Closed-walk bounds for the Kitaev model on the simplex-decorated hyperoctagon lattice, K = (3, 2)

Spins 1/2, with their three Pauli matrices Γ, sit on the infinite hyperoctagon lattice with every site replaced by a fully connected group of sites, one for each of its bonds. Its 3D cell has twelve sites (A1 to A12), and A11(0,0,1) is A11 shifted by (0,0,1) cells. Each cell's 18 bonds form two symmetry classes:
class 1, K₁ = 3: A1–A9, A1–A11, A2–A3, A2–A4, A3–A4, A5–A7, A5–A8, A6–A10, A6–A12, A7–A8, A9–A11, A10–A12 (making triangles)
class 2, K₂ = 2: A1–A2, A3–A5, A4–A6, A7–A11(0,0,1), A8–A10(−1,0,0), A9–A12(0,1,0) (making dimers)
A site uses a different Γ for each of its bonds in H = Σ K ΓᵢΓⱼ. Bound the ground-state energy per site, e, without assuming a flux sector.

Bounds are rounded outwards (lower ones down, upper ones up). Gaps come from the printed bounds.

Kitaev's mapping turns H into free Majorana fermions with conserved bond signs uᵢⱼ = −uⱼᵢ = ±1. For the best signs, e = −⟨|ε|⟩/2, averaged over the eigenvalues ε of Mᵢⱼ = iKuᵢⱼ. Row sums show |ε| ≤ 8. The moments μₙ = ⟨εⁿ⟩ count closed walks, and odd loops cancel against their reverses. Let w₁ be the mean product of iu around these loops, from −1 (π flux) to 1:
w₁: A1–A2–A4–A6–A10–A8(1,0,0)–A5(1,0,0)–A3(1,0,0)–A2(1,0,0)–A1(1,0,0)–A11(1,0,0)–A7(1,0,−1)–A8(1,0,−1)–A10(0,0,−1)–A6(0,0,−1)–A4(0,0,−1)–A3(0,0,−1)–A5(0,0,−1)–A7(0,0,−1)–A11, six 20-site loops a cell
With ΣK² = 22 at A1,
  μ₂ = 22
  μ₄ = 790
  μ₆ = 31330
  μ₈ = 1311286
  μ₁₀ = 56830642
  μ₁₂ = 2522782630
  μ₁₄ = 113946220354
  μ₁₆ = 5214296822038
  μ₁₈ = 241062102767314
  μ₂₀ = 11236526514381190 + 1209323520w₁

Cauchy–Schwarz gives e ≥ −√μ₂/2 ≥ −2.3453. An even polynomial that touches t = |ε| from above at 5/2 and 13/2 uses more:
  1643525 + 386364t² − 7248t⁴ + 64t⁶ − 1516320t = (2t − 5)²(2t − 13)²(389 + 72t + 4t²) ≥ 0.
Averaging gives 1516320⟨|ε|⟩ ≤ 6422733 for any flux. So e ≥ −26431/12480 > −2.1179.

For a trial sector, take u = 1 along each bond as listed, but −1 on A1–A11, A2–A3, A7–A8 and A2(0,0,1)–A3(0,0,1), repeated by (1,1,0), (1,0,1) and (0,1,1). Then w₁ = −1/3, and this sector has μ₄ = 790 and μ₆ = 31330. Hölder's inequality gives e ≤ −√(μ₂³/μ₄)/2 ≤ −1.8356, and polynomials under |ε| of degree 8, 12, 16, 20 and 32 give −1.9369, −1.9677, −1.9942, −2.0095 and −2.0197. An uncertified band sum is −2.0299.

Any even polynomial above |ε| on [0, 8] bounds e from below once every loop is given its worst flux. A linear program picks one of each degree, and Sturm's theorem checks it. The last two columns describe the uncertified optimum.
degree | loop types | e ≥ | relative gap to −2.0197 | touches at t | w₁
2 | 0 | −2.3453 | 16% | 4.7 | –
4 | 0 | −2.2258 | 10% | 3.8, 8.0 | –
6 | 0 | −2.1159 | 4.8% | 2.3, 6.3 | –
8 | 0 | −2.0931 | 3.6% | 1.9, 6.1, 8.0 | –
10 | 0 | −2.0595 | 2.0% | 1.3, 5.0, 6.8 | –
12 | 0 | −2.0533 | 1.7% | 1.2, 4.8, 6.6, 8.0 | –
14 | 0 | −2.0451 | 1.3% | 1.1, 4.3, 5.9, 6.9 | –
16 | 0 | −2.0437 | 1.2% | 1.0, 4.1, 5.7, 6.8, 8.0 | –
18 | 0 | −2.0412 | 1.1% | 1.0, 3.6, 5.0, 6.3, 7.0 | –
20 | 1 | −2.0405 | 1.0% | 1.0, 3.3, 4.8, 6.1, 6.9, 8.0 | −1

The best lower bound is the table's entry for degree 20, from a separate polynomial that isn't printed. So −2.0405 ≤ e ≤ −2.0197. The 0.0208 between the bounds is too wide for this energy argument to fix the sign of w₁.